Two-electron density-matrix bounds for sextet CrOH, (9e, 8o)

The model geometry, chosen for the sextet, is Cs, with these bond lengths in Å: Cr–O 1.80; O–H 0.98. Angle: H–O–Cr 116°. H is the Coulomb Hamiltonian of 9 electrons in the 8 natural orbitals of a ⁶A′ CASSCF/cc-pVDZ solution, with 12 inner orbitals (10 a′, 2 a″) kept full. This finite model is defined by its integrals in double precision, and its lower bounds say nothing about the continuum.

Orbitals (Cs labels; main atomic weights; outer means beyond the valence shells):
1 (a″): O 2p
2 (a′): on O; O 2p 79%, O 2s 10%
3 (a″): Cr 3d
4 (a′): on Cr; Cr 3d 57%, Cr 4s 40%
5 (a′), 6 (a″): Cr 3d
7 (a′): on Cr; Cr 3d 47%, Cr 4s 46%
8 (a′): partly outer

The determinant Φ with occupations |22111110⟩ and unpaired spins up lies at −1118.8184 hartree. E is H's lowest sextet eigenvalue, in millihartree (mEh) from there, and −E will be called the correlation energy. How closely does each positivity condition bound E, and what does it forbid?

Energy bounds are rounded outwards (lower ones down, upper ones up). The gaps and percentages that follow come from the printed numbers, and are rounded up where marked ≤ and down where marked ≥.

⟨H⟩ is linear in the one- and two-electron density matrices (the moments), so its minimum under conditions that every state obeys is a lower bound, here certified in interval arithmetic. The minimizing moments are called the optimum. With annihilators a, occupations n = a†a and their total N, ⟨B†B⟩ ≥ 0 for any linear combination B of monomials aa (D), a†a† (Q) or a†a (G). For aaa (T1), the three-electron terms cancel in ⟨B†B + BB†⟩ ≥ 0. With S_z = S = 5/2, the sum rules are ⟨X(N↑ − 7)⟩ = ⟨X(N↓ − 2)⟩ = ⟨XS₊⟩ = 0 for X = 1 or a†a. They fix 21 ↑↑, 14 ↑↓ and 1 ↓↓ electron pairs, and 0, 6 and 15 hole pairs. The 1,524 distinct moments fill blocks of these sizes.
operators | A′ | A″
D, Q, ΔS_z = 0 | 34 | 30
D, Q, ΔS_z = ±1 | 13 | 15
G, ΔS_z = 0 | 68 | 60
G, ΔS_z = ±1 | 34 | 30
T1, ΔS_z = ±1/2 | 110 | 114
T1, ΔS_z = ±3/2 | 25 | 31

H couples Φ by V = 175 mEh to a function with occupations |20111112⟩ that lies Δ = 2027 above it, so those two alone reach about Δ/2 − √(V² + Δ²/4) = −15. Full CI (111 ⁶A′ functions) gives a state Ψ with the leading weights |22111110⟩ 0.991, |20111112⟩ 0.0073, |11211111⟩ 0.00078, |21111111⟩ 0.00060, |20121111⟩ 0.00022 and occupations 1.999, 1.983, 1.001, 1.000, 1.000, 1.000, 1.000, 0.017. Ψ proves E ≤ −17.9611 and is numerically exact, so a lower bound's gap to that is its own slack. Among cheaper upper bounds, CISD (66 functions) gives −17.860, with excitations counted by orbital occupations.

In the ladder, Pauli caps each spin orbital at one electron. An eigenvalue is the least value of a condition's mean square over B with coefficients of norm 1, and the last column has those below −10⁻⁵ of the next two conditions, at each optimum.
conditions | E ≥ | gap | gap over −E | seconds | eigenvalues
D | −6967 | 6949.0389 | 38689% | 1.1 | Q −3.5, G −20
D+Pauli | −3722 | 3704.0389 | 20623% | 1.1 | Q −1.0, G −5.6
DQ | −31.20 | 13.2389 | 74% | 1.6 | G −0.033, T1 −0.034
DG | −18.0240 | 0.0629 | 0.35% | 1.8 | Q −0.00053, T1 −0.00053
DQG | −17.9784 | 0.0173 | 0.096% | 2.4 | T1 −0.00002
DQG+T1 | −17.9612 | 0.0001 | ≤ 0.00056% | 4.4 | –

D alone lets orbital 6 [Cr 3d] hold 4.48 electrons, and Pauli closes 47% of the D gap.

The D+Pauli optimum violates Q, for example on orbitals 5, 6 [Cr 3d]. For B = a†₅↑a†₆↑, B†B = (1−n₅↑)(1−n₆↑) = 1 − n₅↑ − n₆↑ + n₅↑n₆↑ has the rounded mean 0.000 in Ψ, but −0.966 in that optimum. In all, Q closes 99.6% of the D+Pauli gap. Imposing this inequality alone gives E ≥ −3671, or 1.4% of the gain from Q. All of Q on these 2 orbitals gives E ≥ −3668, or 1.5% of that gain.

The DQ optimum violates G, for example on orbital 8 [partly outer]. For B = a†₈↑a₈↓, B†B = (1−n₈↑)n₈↓ = n₈↓ − n₈↑n₈↓ has the mean 0.001 in Ψ, but −0.009 in that optimum. In all, G closes 99.9% of the DQ gap. Imposing this inequality alone gives E ≥ −28.56, or 20% of the gain from G.

The DG optimum violates Q, for example on orbitals 1 [O 2p], 2 [on O] and 8 [partly outer]. Take B₁ = a†₈↑a†₈↓, B₂ = a†₂↑a†₂↓ and B₃ = a†₁↑a†₁↓.
rounded mean of | Ψ | DG
B₁†B₁ = (1−n₈↑)(1−n₈↓) = 1 − n₈↑ − n₈↓ + n₈↑n₈↓ | 0.99067 | 0.99061
B₂†B₂ = (1−n₂↑)(1−n₂↓) = 1 − n₂↑ − n₂↓ + n₂↑n₂↓ | 0.00758 | 0.00745
B₃†B₃ = (1−n₁↑)(1−n₁↓) = 1 − n₁↑ − n₁↓ + n₁↑n₁↓ | 0.00008 | 0.00001
B₁†B₂ = a₈↓a₈↑a†₂↑a†₂↓ = a†₂↑a†₂↓a₈↓a₈↑ | −0.08478 | −0.08496
B₁†B₃ = a₈↓a₈↑a†₁↑a†₁↓ = a†₁↑a†₁↓a₈↓a₈↑ | −0.00864 | −0.01030
B₂†B₃ = a₂↓a₂↑a†₁↑a†₁↓ = a†₁↑a†₁↓a₂↓a₂↑ | 0.00078 | 0.00053
For B = B₁ + 9B₂ + 13B₃, the last column gives ⟨B†B⟩ = 0.99061 + 81×0.00745 + 169×0.00001 − 18×0.08496 − 26×0.01030 + 234×0.00053 = −0.07731, against 0.05001 in Ψ. In all, Q closes 72% of the DG gap. Imposing this 3×3 block alone gives E ≥ −18.0043, or 43% of the gain from Q. All of Q on these 3 orbitals gives E ≥ −18.0025, or 47% of that gain.

The DQG optimum violates T1, for example on orbitals 1 [O 2p], 2 [on O], 3 [Cr 3d] and 8 [partly outer]. Take B₁ = a₈↓a₈↑a₃↓ and B₂ = a₈↓a₂↓a₁↑ (braces are anticommutators).
rounded mean of | Ψ | DQG
{B₁†, B₁} = n₃↓n₈↑n₈↓ + (1−n₃↓)(1−n₈↑)(1−n₈↓) = 1 − n₃↓ − n₈↑ − n₈↓ + n₃↓n₈↑ + n₃↓n₈↓ + n₈↑n₈↓ | 0.990689 | 0.990672
{B₂†, B₂} = n₁↑n₂↓n₈↓ + (1−n₁↑)(1−n₂↓)(1−n₈↓) | 0.000007 | 0.000001
{B₁†, B₂} = [n₈↓ + (1−n₈↓)]a†₃↓a†₈↑a₂↓a₁↑ = a†₃↓a†₈↑a₂↓a₁↑ | 0.002567 | 0.002633
In the last column the cross term's size exceeds the Cauchy–Schwarz limit √(0.990672×0.000001) = 0.000995. For B = B₁ − 239B₂, ⟨B†B + BB†⟩ = 0.990672 + 57121×0.000001 − 478×0.002633 = −0.210781, against 0.163510 in Ψ. In all, T1 closes 99.4% of the DQG gap. Imposing this 2×2 block alone gives E ≥ −17.9771, or 7.6% of the gain from T1. All of T1 on these 4 orbitals gives E ≥ −17.9755, or 17% of that gain.

The optima's moments, here and above, are uncertified. In this selection, n with no arrow counts both spins, and S is an orbital's spin.
rounded mean of | Ψ | DQG+T1 | DQG | DQ
n₁ | 1.999 | 1.999 | 1.999 | 1.967
n₂ | 1.983 | 1.983 | 1.983 | 1.969
n₃ | 1.001 | 1.001 | 1.001 | 1.008
n₄ | 1.000 | 1.000 | 1.000 | 1.012
n₅, n₆ | 1.000 | 1.000 | 1.000 | 1.000
n₇ | 1.000 | 1.000 | 1.000 | 1.012
n₈ | 0.017 | 0.017 | 0.017 | 0.032
a†₈↑a†₈↓a₂↓a₂↑ | −0.085 | −0.085 | −0.085 | −0.130
a†₈↑a†₈↓a₁↓a₁↑ | −0.009 | −0.009 | −0.009 | −0.013
S₅·S₆ | 0.250 | 0.250 | 0.250 | 0.249
S₅·S₇ | 0.250 | 0.250 | 0.250 | 0.246

So −17.9612 ≤ E ≤ −17.9611. CISD provably holds at least 17.860/17.9784 ≥ 99.3% of the correlation energy by DQG, and 17.860/17.9612 ≥ 99.4% by DQG+T1.